A conformal image of the disc, of degree 13 and with twofold symmetry

The region is the image of |z| < 1 under f = z + z³/3 + z⁵/5 + z⁷/7 + z⁹/9 + z¹¹/11 + z¹³/26. Bound the lowest eigenvalue λ of the continuum −∇² with a hard wall.

Bounds are rounded outwards (lower ones down, upper ones up). Gaps and percentages come from the printed bounds.

Here f′ = 1 + z² + z⁴ + z⁶ + z⁸ + z¹⁰ + z¹²/2. As (1 − z²)f′ = 1 − z¹²/2 − z¹⁴/2 has a positive real part, f is close-to-convex and so one-to-one (Kaplan). Pulled back to the disc, with z = r exp(iθ), the problem is −∇²ψ = λ|f′|²ψ. The area is π(1 + 1/3 + 1/5 + 1/7 + 1/9 + 1/11 + 1/52) ≤ 1.89745π, so with j = 2.4048255…, Faber–Krahn gives λ ≥ j²/1.89745 ≥ 3.047. The trial state 1 − r² gives λ ≤ 1/(1/6 + 1/60 + 1/210 + 1/504 + 1/990 + 1/1716 + 1/10920) ≤ 5.215. The torsion function solves −∇²w₁ = |f′|² term by term:

source | term of w₁ | ∫source×w₁/π
1 | (1 − r²)/4 | 0.16365
r⁴ | (1 − r⁶)/36 | 0.03015
r⁸ | (1 − r¹⁰)/100 | 0.01275
r¹² | (1 − r¹⁴)/196 | 0.00708
r¹⁶ | (1 − r¹⁸)/324 | 0.00452
r²⁰ | (1 − r²²)/484 | 0.00314
r²⁴/4 | (1 − r²⁶)/2704 | 0.00058
2r² × cos 2θ | (r² − r⁴)/6 × cos 2θ | 0.02599
2r⁶ × cos 2θ | (r² − r⁸)/30 × cos 2θ | 0.01130
2r¹⁰ × cos 2θ | (r² − r¹²)/70 × cos 2θ | 0.00638
2r¹⁴ × cos 2θ | (r² − r¹⁶)/126 × cos 2θ | 0.00412
2r¹⁸ × cos 2θ | (r² − r²⁰)/198 × cos 2θ | 0.00288
r²² × cos 2θ | (r² − r²⁴)/572 × cos 2θ | 0.00107
2r⁴ × cos 4θ | (r⁴ − r⁶)/10 × cos 4θ | 0.00726
2r⁸ × cos 4θ | (r⁴ − r¹⁰)/42 × cos 4θ | 0.00410
2r¹² × cos 4θ | (r⁴ − r¹⁴)/90 × cos 4θ | 0.00265
2r¹⁶ × cos 4θ | (r⁴ − r¹⁸)/154 × cos 4θ | 0.00185
r²⁰ × cos 4θ | (r⁴ − r²²)/468 × cos 4θ | 0.00069
2r⁶ × cos 6θ | (r⁶ − r⁸)/14 × cos 6θ | 0.00281
2r¹⁰ × cos 6θ | (r⁶ − r¹²)/54 × cos 6θ | 0.00180
2r¹⁴ × cos 6θ | (r⁶ − r¹⁶)/110 × cos 6θ | 0.00126
r¹⁸ × cos 6θ | (r⁶ − r²⁰)/364 × cos 6θ | 0.00046
2r⁸ × cos 8θ | (r⁸ − r¹⁰)/18 × cos 8θ | 0.00119
2r¹² × cos 8θ | (r⁸ − r¹⁴)/66 × cos 8θ | 0.00083
r¹⁶ × cos 8θ | (r⁸ − r¹⁸)/260 × cos 8θ | 0.00030
2r¹⁰ × cos 10θ | (r¹⁰ − r¹²)/22 × cos 10θ | 0.00047
r¹⁴ × cos 10θ | (r¹⁰ − r¹⁶)/156 × cos 10θ | 0.00017
r¹² × cos 12θ | (r¹² − r¹⁴)/52 × cos 12θ | 0.00005

The last column adds up to m₁ ≤ 0.29950. The disc with the same torsional rigidity πm₁ has a lower level (Kohler-Jobin), so λ ≥ j²/√(8m₁) ≥ 3.7361. Iterate −∇²wₙ₊₁ = |f′|²wₙ exactly, with mₙ = ∫|f′|²wₙ/π and m₀ = area/π. Then wₙ has the energy m₂ₙ₋₁/m₂ₙ, an upper bound, and the variance m₂ₙ₋₂/m₂ₙ − (m₂ₙ₋₁/m₂ₙ)². From below, Payne–Rayner's (∫ψ)² ≥ (4π/λ)∫ψ² gives λ²ⁿ⁺¹ ≥ 4/m₂ₙ, and Temple can use λ₂ ≥ 6.09, twice Faber–Krahn's bound (Krahn–Szegő).

n | m₂ₙ₋₁ | m₂ₙ | variance | Payne–Rayner | Temple | upper | Temple's gap/upper | time so far
1 | 0.299490 | 0.0622141 | 7.33 | 4.0061 | no bound | 4.814 | – | 9 ms
2 | 0.0133629 | 0.00289443 | 0.18 | 4.2471 | 4.494 | 4.617 | 2.7% | 60 ms
3 | 0.000628827 | 0.000136786 | 0.026 | 4.3451 | 4.579 | 4.5972 | 0.40% | 0.2 s

The best mixtures of the first two, three and four iterates put λ in [4.523, 4.605], [4.5888, 4.5927] and [4.592493, 4.592520]. Against the last upper bound, Faber–Krahn is 34% too low, and Kohler-Jobin 19%.